Two-electron density-matrix bounds for SBO with B–S at 2.1 Å, (9e, 8o)

The model geometry is linear, with these bond lengths in Å: B–O 1.21; B–S 1.74. From there B–S is set to 2.1 Å, the pieces moving rigidly. H is the Coulomb Hamiltonian of 9 electrons in the 8 natural orbitals of a ²B₂ CASSCF/cc-pVDZ solution, with 10 inner orbitals (8 a₁, 1 b₁, 1 b₂) kept full. This finite model is defined by its integrals in double precision, and its lower bounds say nothing about the continuum.

Orbitals (C2v labels; main atomic weights):
1 (b₁): S 3pπ
2 (b₁): π(B–O); O 2p 76%, B 2p 23%
3 (a₁): σ(B–S); S 3p 58%, B 2s 23%
4 (b₂): π(B–O); O 2p 73%, B 2p 26%
5 (b₂): S 3pπ
6 (a₁): σ*(B–S); S 3p 40%, B 2s 35%
7 (b₂): π*(B–O); B 2p 66%, O 2p 23%
8 (b₁): π*(B–O); B 2p 67%, O 2p 22%

The determinant Φ with occupations |22221000⟩ and unpaired spins up lies at −497.0940 hartree. E is H's lowest doublet eigenvalue, in millihartree (mEh) from there, and −E will be called the correlation energy. How closely does each positivity condition bound E, and what does it forbid?

Energy bounds are rounded outwards (lower ones down, upper ones up). The gaps and percentages that follow come from the printed numbers, and are rounded down where marked ≥.

⟨H⟩ is linear in the one- and two-electron density matrices (the moments), so its minimum under conditions that every state obeys is a lower bound, here certified in interval arithmetic. The minimizing moments are called the optimum. With annihilators a, occupations n = a†a and their total N, ⟨B†B⟩ ≥ 0 for any linear combination B of monomials aa (D), a†a† (Q) or a†a (G). For aaa (T1) or a†aa (T2), the three-electron terms cancel in ⟨B†B + BB†⟩ ≥ 0. With S_z = S = 1/2, the sum rules are ⟨X(N↑ − 5)⟩ = ⟨X(N↓ − 4)⟩ = ⟨XS₊⟩ = 0 for X = 1 or a†a. They fix 10 ↑↑, 20 ↑↓ and 6 ↓↓ electron pairs, and 3, 12 and 6 hole pairs. The 840 distinct moments fill blocks of these sizes.
operators | A₁ | A₂ | B₁ | B₂
D, Q, ΔS_z = 0 | 22 | 18 | 12 | 12
D, Q, ΔS_z = ±1 | 7 | 9 | 6 | 6
G, ΔS_z = 0 | 44 | 36 | 24 | 24
G, ΔS_z = ±1 | 22 | 18 | 12 | 12
T1, ΔS_z = ±1/2 | 50 | 54 | 60 | 60
T1, ΔS_z = ±3/2 | 12 | 18 | 13 | 13
T2, ΔS_z = ±1/2 | 166 | 162 | 204 | 204
T2, ΔS_z = ±3/2 | 50 | 54 | 60 | 60

H couples Φ by V = 127 mEh to a function with occupations |22021200⟩ that lies Δ = 845 above it, so those two alone reach about Δ/2 − √(V² + Δ²/4) = −19. Full CI (602 ²B₂ functions) gives a state Ψ with the leading weights |22221000⟩ 0.928, |22021200⟩ 0.019, |21211011⟩ 0.018, |22201020⟩ 0.012, |20221002⟩ 0.011, |22121100⟩ 0.0025 and occupations 1.997, 1.955, 1.952, 1.951, 1.001, 0.048, 0.048, 0.048. Another doublet lies only about 2.0 mEh higher, so an optimum may resemble a mixture of states more than Ψ. Ψ proves E ≤ −97.377 and is numerically exact, so a lower bound's gap to that is its own slack. Among cheaper upper bounds, CISD (75 functions) gives −91.6, CISDT (253 functions) gives −93.4 and CISDTQ (469 functions) gives −97.273, with excitations counted by orbital occupations.

In the ladder, Pauli caps each spin orbital at one electron. An eigenvalue is the least value of a condition's mean square over B with coefficients of norm 1, and the last column has those below −10⁻⁵ of the next two conditions, at each optimum.
conditions | E ≥ | gap | gap over −E | seconds | eigenvalues
D | −6298 | 6200.623 | 6368% | 0.8 | Q −3.5, G −16
D+Pauli | −5455 | 5357.623 | 5502% | 0.8 | Q −1.0, G −6.5
DQ | −834 | 736.623 | 756% | 0.5 | G −2.3, T1 −0.50
DG | −113.66 | 16.283 | 17% | 1 | Q −0.048, T1 −0.051
DQG | −108.31 | 10.933 | 11% | 0.8 | T1 −0.013, T2 −0.016
DQG+T1 | −102.25 | 4.873 | 5.0% | 1.4 | T2 −0.0047
DQG+T2 | −98.140 | 0.763 | 0.78% | 12 | –
DQG+T1+T2 | −98.140 | 0.763 | 0.78% | 9.8 | –

D alone lets orbital 4 [π(B–O)] hold 3.56 electrons, and Pauli closes 14% of the D gap.

The D+Pauli optimum violates Q, for example on orbital 5 [S 3pπ]. For B = a†₅↑a†₅↓, B†B = (1−n₅↑)(1−n₅↓) = 1 − n₅↑ − n₅↓ + n₅↑n₅↓ has the mean 0.001 in Ψ, but −0.924 in that optimum. In all, Q closes 86% of the D+Pauli gap. Imposing this inequality alone gives E ≥ −5443, or 0.3% of the gain from Q.

The DQ optimum violates G, for example on orbitals 5 [S 3pπ] and 8 [π*(B–O)]. For B = a†₈↑a₅↓, B†B = n₅↓(1−n₈↑) = n₅↓ − n₅↓n₈↑ has the mean 0.003 in Ψ, but −0.745 in that optimum. In all, G closes 99% of the DQ gap. Imposing this inequality alone gives E ≥ −832, or 0.3% of the gain from G. All of G on these 2 orbitals gives E ≥ −828, or 0.8% of that gain.

The DG optimum violates Q, for example on orbitals 1 [S 3pπ], 2, 4 [π(B–O)] and 5 [S 3pπ]. Take B₁ = a†₂↓a†₄↓ and B₂ = a†₁↓a†₅↓.
rounded mean of | Ψ | DG
B₁†B₁ = (1−n₂↓)(1−n₄↓) = 1 − n₂↓ − n₄↓ + n₂↓n₄↓ | 0.004 | 0.004
B₂†B₂ = (1−n₁↓)(1−n₅↓) = 1 − n₁↓ − n₅↓ + n₁↓n₅↓ | 0.002 | 0.002
B₁†B₂ = a₄↓a₂↓a†₁↓a†₅↓ = a†₁↓a†₅↓a₄↓a₂↓ | 0.000 | 0.047
In the last column the cross term's size exceeds the Cauchy–Schwarz limit √(0.004×0.002) = 0.003. For B = B₁ − B₂, ⟨B†B⟩ = 0.004 + 0.002 − 2×0.047 = −0.088, against 0.006 in Ψ. In all, Q closes 33% of the DG gap. Imposing this 2×2 block alone gives E ≥ −113.57, or 1.7% of the gain from Q. All of Q on these 4 orbitals gives E ≥ −113.30, or 6.7% of that gain.

The DQG optimum violates T1, for example on orbitals 1 [S 3pπ], 2 [π(B–O)] and 8 [π*(B–O)]. For B = a₈↓a₂↓a₁↓ (braces are anticommutators), {B†, B} = n₁↓n₂↓n₈↓ + (1−n₁↓)(1−n₂↓)(1−n₈↓) = 1 − n₁↓ − n₂↓ − n₈↓ + n₁↓n₂↓ + n₁↓n₈↓ + n₂↓n₈↓ has the mean 0.001 in Ψ, but −0.012 in that optimum. In all, T1 closes 55% of the DQG gap. Imposing this inequality alone gives E ≥ −108.27, or 0.7% of the gain from T1. All of T1 on these 3 orbitals gives E ≥ −108.15, or 2.6% of that gain.

The DQG optimum violates T2, for example on orbitals 1 [S 3pπ], 2, 4 [π(B–O)] and 7, 8 [π*(B–O)]. Take B₁ = a†₄↓a₂↓a₁↓ and B₂ = a†₇↓a₈↓a₁↓.
rounded mean of | Ψ | DQG
{B₁†, B₁} = n₁↓n₂↓(1−n₄↓) + (1−n₁↓)(1−n₂↓)n₄↓ = n₄↓ + n₁↓n₂↓ − n₁↓n₄↓ − n₂↓n₄↓ | 0.021 | 0.018
{B₂†, B₂} = n₁↓(1−n₇↓)n₈↓ + (1−n₁↓)n₇↓(1−n₈↓) | 0.019 | 0.003
{B₁†, B₂} = [n₁↓ + (1−n₁↓)]a†₂↓a†₇↓a₈↓a₄↓ = a†₂↓a†₇↓a₈↓a₄↓ | 0.017 | 0.019
In the last column the cross term's size exceeds the Cauchy–Schwarz limit √(0.018×0.003) = 0.007. For B = B₁ − B₂, ⟨B†B + BB†⟩ = 0.018 + 0.003 − 2×0.019 = −0.017, against 0.006 in Ψ. In all, T2 closes 93% of the DQG gap. Imposing this 2×2 block alone gives E ≥ −108.26, or 0.5% of the gain from T2. All of T2 on these 5 orbitals gives E ≥ −107.26, or 10% of that gain.

The DQG+T1 optimum violates T2, for example on orbitals 1 [S 3pπ], 2 [π(B–O)], 3 [σ(B–S)] and 6 [σ*(B–S)]. Take B₁ = a†₃↓a₆↑a₁↑, B₂ = a†₁↓a₆↑a₃↑ and B₃ = a†₂↓a₆↑a₃↑.
rounded mean of | Ψ | DQG+T1
{B₁†, B₁} = n₁↑(1−n₃↓)n₆↑ + (1−n₁↑)n₃↓(1−n₆↑) = n₃↓ − n₁↑n₃↓ + n₁↑n₆↑ − n₃↓n₆↑ | 0.022616 | 0.023885
{B₂†, B₂} = (1−n₁↓)n₃↑n₆↑ + n₁↓(1−n₃↑)(1−n₆↑) | 0.001150 | 0.002162
{B₃†, B₃} = (1−n₂↓)n₃↑n₆↑ + n₂↓(1−n₃↑)(1−n₆↑) | 0.000524 | 0.000127
{B₁†, B₂} = −[n₆↑ + (1−n₆↑)]a†₁↑a†₁↓a₃↓a₃↑ = −a†₁↑a†₁↓a₃↓a₃↑ | −0.003073 | −0.003568
{B₁†, B₃} = −[n₆↑ + (1−n₆↑)]a†₁↑a†₂↓a₃↓a₃↑ = −a†₁↑a†₂↓a₃↓a₃↑ | 0.000157 | 0.000277
{B₂†, B₃} = −[n₃↑n₆↑ − (1−n₃↑)(1−n₆↑)]a†₂↓a₁↓ = (1 − n₃↑ − n₆↑)a†₂↓a₁↓ | 0.000032 | 0.000447
For B = B₁ + 4B₂ − 14B₃, the last column gives ⟨B†B + BB†⟩ = 0.023885 + 16×0.002162 + 196×0.000127 − 8×0.003568 − 28×0.000277 − 112×0.000447 = −0.002995, against 0.111156 in Ψ. In all, T2 closes 84% of the DQG+T1 gap. Imposing this 3×3 block alone gains next to nothing. All of T2 on these 4 orbitals gains next to nothing.

The optima's moments, here and above, are uncertified. In this selection, n with no arrow counts both spins, and S is an orbital's spin.
rounded mean of | Ψ | DQG+T1+T2 | DQG+T1 | DQG | DQ
n₁ | 1.997 | 1.985 | 1.900 | 1.798 | 1.029
n₂ | 1.955 | 1.953 | 1.945 | 1.939 | 1.215
n₃ | 1.952 | 1.952 | 1.948 | 1.941 | 1.482
n₄ | 1.951 | 1.950 | 1.945 | 1.942 | 1.211
n₅ | 1.001 | 1.013 | 1.102 | 1.207 | 1.023
n₆ | 0.048 | 0.049 | 0.055 | 0.063 | 1.014
n₇ | 0.048 | 0.049 | 0.053 | 0.056 | 1.012
n₈ | 0.048 | 0.049 | 0.051 | 0.054 | 1.014
a†₆↑a†₆↓a₃↓a₃↑ | −0.139 | −0.140 | −0.138 | −0.142 | −0.005
a†₇↑a†₇↓a₄↓a₄↑ | −0.110 | −0.111 | −0.113 | −0.118 | −0.009
a†₈↑a†₈↓a₂↓a₂↑ | −0.107 | −0.109 | −0.111 | −0.115 | −0.012
S₂·S₈ | −0.013 | −0.013 | −0.014 | −0.013 | −0.001
S₄·S₇ | −0.013 | −0.012 | −0.013 | −0.013 | −0.001

So −98.140 ≤ E ≤ −97.377. CISD provably holds at least 91.6/108.31 ≥ 84.5% of the correlation energy by DQG, and 91.6/98.140 ≥ 93.3% by DQG+T1+T2.